The hyperfine ground state of a quantum dot with 422 nuclei

A spin 1/2, S₁, has H = Σ A S₁·I (model values, MHz) with 12 × ⁷¹Ga (I = 3/2, A = 50), 12 × ⁷¹Ga (I = 3/2, A = 40), 24 × ²⁷Al (I = 5/2, A = 30), 24 × ⁷⁵As (I = 3/2, A = 20), 50 × ²⁷Al (I = 5/2, A = 15), 100 × ⁷¹Ga (I = 3/2, A = 10), 100 × ⁷⁵As (I = 3/2, A = 8) and 100 × ¹¹⁵In (I = 9/2, A = 6). Bound the lowest energy E₀.

Bounds are rounded outwards (lower ones down, upper ones up), term by term in the sums for δ and for the coupled state. Errors come from the printed bounds.

E₀ is at least the sum of the minima of H's parts, and for spins a ≤ b a dot product lies between −a(b+1) and ab. Nucleus by nucleus, E₀ ≥ −12×50×(1/2)×(3/2 + 1) − 12×40×(1/2)×(3/2 + 1) − 24×30×(1/2)×(5/2 + 1) − 24×20×(1/2)×(3/2 + 1) − 50×15×(1/2)×(5/2 + 1) − 100×10×(1/2)×(3/2 + 1) − 100×8×(1/2)×(3/2 + 1) − 100×6×(1/2)×(9/2 + 1) = −8422.5.

Call the groups' total spins S₂ to S₉. A star of bonds has no sign problem, so by Perron–Frobenius the ground state has each at its largest size, K = 12×3/2 = 18 for S₂, 12×3/2 = 18 for S₃, 24×5/2 = 60 for S₄, 24×3/2 = 36 for S₅, 50×5/2 = 125 for S₆, 100×3/2 = 150 for S₇, 100×3/2 = 150 for S₈ and 100×9/2 = 450 for S₉. Lieb–Mattis gives its total spin, S = |18 + 18 + 60 + 36 + 125 + 150 + 150 + 450 − 1/2| = 2013/2. The collinear state gives E₀ ≤ −(1/2)×(50×18 + 40×18 + 30×60 + 20×36 + 15×125 + 10×150 + 8×150 + 6×450) = −5707.5, and group by group E₀ ≥ −50×(1/2)×(18 + 1) − 40×(1/2)×(18 + 1) − 30×(1/2)×(60 + 1) − 20×(1/2)×(36 + 1) − 15×(1/2)×(125 + 1) − 10×(1/2)×(150 + 1) − 8×(1/2)×(150 + 1) − 6×(1/2)×(450 + 1) = −5797.

Slice the couplings into nested layers, each with one coupling to a sum of spins S(…):
  10 S₁·S₂ ≥ −10×(1/2)×(18 + 1) = −95
  10 S₁·S(2,3) ≥ −10×(1/2)×(36 + 1) = −185
  10 S₁·S(2,3,4) ≥ −10×(1/2)×(96 + 1) = −485
  5 S₁·S(2,3,4,5) ≥ −5×(1/2)×(132 + 1) = −332.5
  5 S₁·S(2…6) ≥ −5×(1/2)×(257 + 1) = −645
  2 S₁·S(2…7) ≥ −2×(1/2)×(407 + 1) = −408
  2 S₁·S(2…8) ≥ −2×(1/2)×(557 + 1) = −558
  6 S₁·S(2…9) ≥ −6×(1/2)×(1007 + 1) = −3024
So E₀ ≥ −5732.5.

For spin 1/2 and A > 0 the ground state has every group up and the central spin down, mixed with single flip-flops. Its energy is −ΣAK/2 − δ, where the secular equation reads δ = Σ A²K/(2ΣAK + 2δ − A). Here 2ΣAK = 22830 and A²K = 50²×18 = 45000, 40²×18 = 28800, 30²×60 = 54000, 20²×36 = 14400, 15²×125 = 28125, 10²×150 = 15000, 8²×150 = 9600, 6²×450 = 16200. The right side falls with δ, so upper and lower bounds alternate, starting from half the largest A:
  δ ≤ 25 gives δ ≥ 45000/22830 + 28800/22840 + 54000/22850 + 14400/22860 + 28125/22865 + 15000/22870 + 9600/22872 + 16200/22874 ≥ 1.971 + 1.26 + 2.363 + 0.629 + 1.23 + 0.655 + 0.419 + 0.708 = 9.235
  δ ≥ 9.235 gives δ ≤ 45000/22798.47 + 28800/22808.47 + 54000/22818.47 + 14400/22828.47 + 28125/22833.47 + 15000/22838.47 + 9600/22840.47 + 16200/22842.47 ≤ 1.974 + 1.263 + 2.367 + 0.631 + 1.232 + 0.657 + 0.421 + 0.71 = 9.255
So E₀ ≥ −(22830/4 + 9.255) = −5716.755, and E₀ ≤ −5716.735.

From above, couple spins of sizes a and b to c (a ⊗ b → c), step by step. In a coupled state Sᵢ acts as gᵢS(X) (projection theorem), with g = 1 at first. Joining X to Y adds the energy G times the product S(X)·S(Y), where G = Σ A gᵢgⱼ over the bonds between them:
  Align S(2…9) to 1007: g = 18/1007 for spin 18, 36/1007 for spin 36, 60/1007 for spin 60, 125/1007 for spin 125, 150/1007 for spin 150 and 450/1007 for spin 450.
  S₁ with S(2…9), 1/2 ⊗ 1007 → 2013/2: product (1014048.75 − 0.75 − 1015056)/2 = −504, G = 50×(18/1007) + 40×(18/1007) + 30×(60/1007) + 20×(36/1007) + 15×(125/1007) + 10×(150/1007) + 8×(150/1007) + 6×(450/1007) > 11.3356, energy < −5713.1.
So E₀ ≤ −5713.1, with S = 2013/2.

Diagonalizing 9 states certifies −5716.7519 ≤ E₀ ≤ −5716.7518 MHz. Measured from the upper end, and relative to the 9.2518 that it gains below the collinear state, the errors are 29246% for nuclei, 867% for groups, 170% for layers, 0.035% for δ's lower bound on E₀ and 39% for the coupled state. At total Sᶻ = 2013/2, ⟨Sᶻ⟩ ≈ −0.499 for S₁, 18.000 for S₂, 18.000 for S₃, 60.000 for S₄, 36.000 for S₅, 125.000 for S₆, 150.000 for S₇, 150.000 for S₈ and 450.000 for S₉, which add up to it apart from rounding.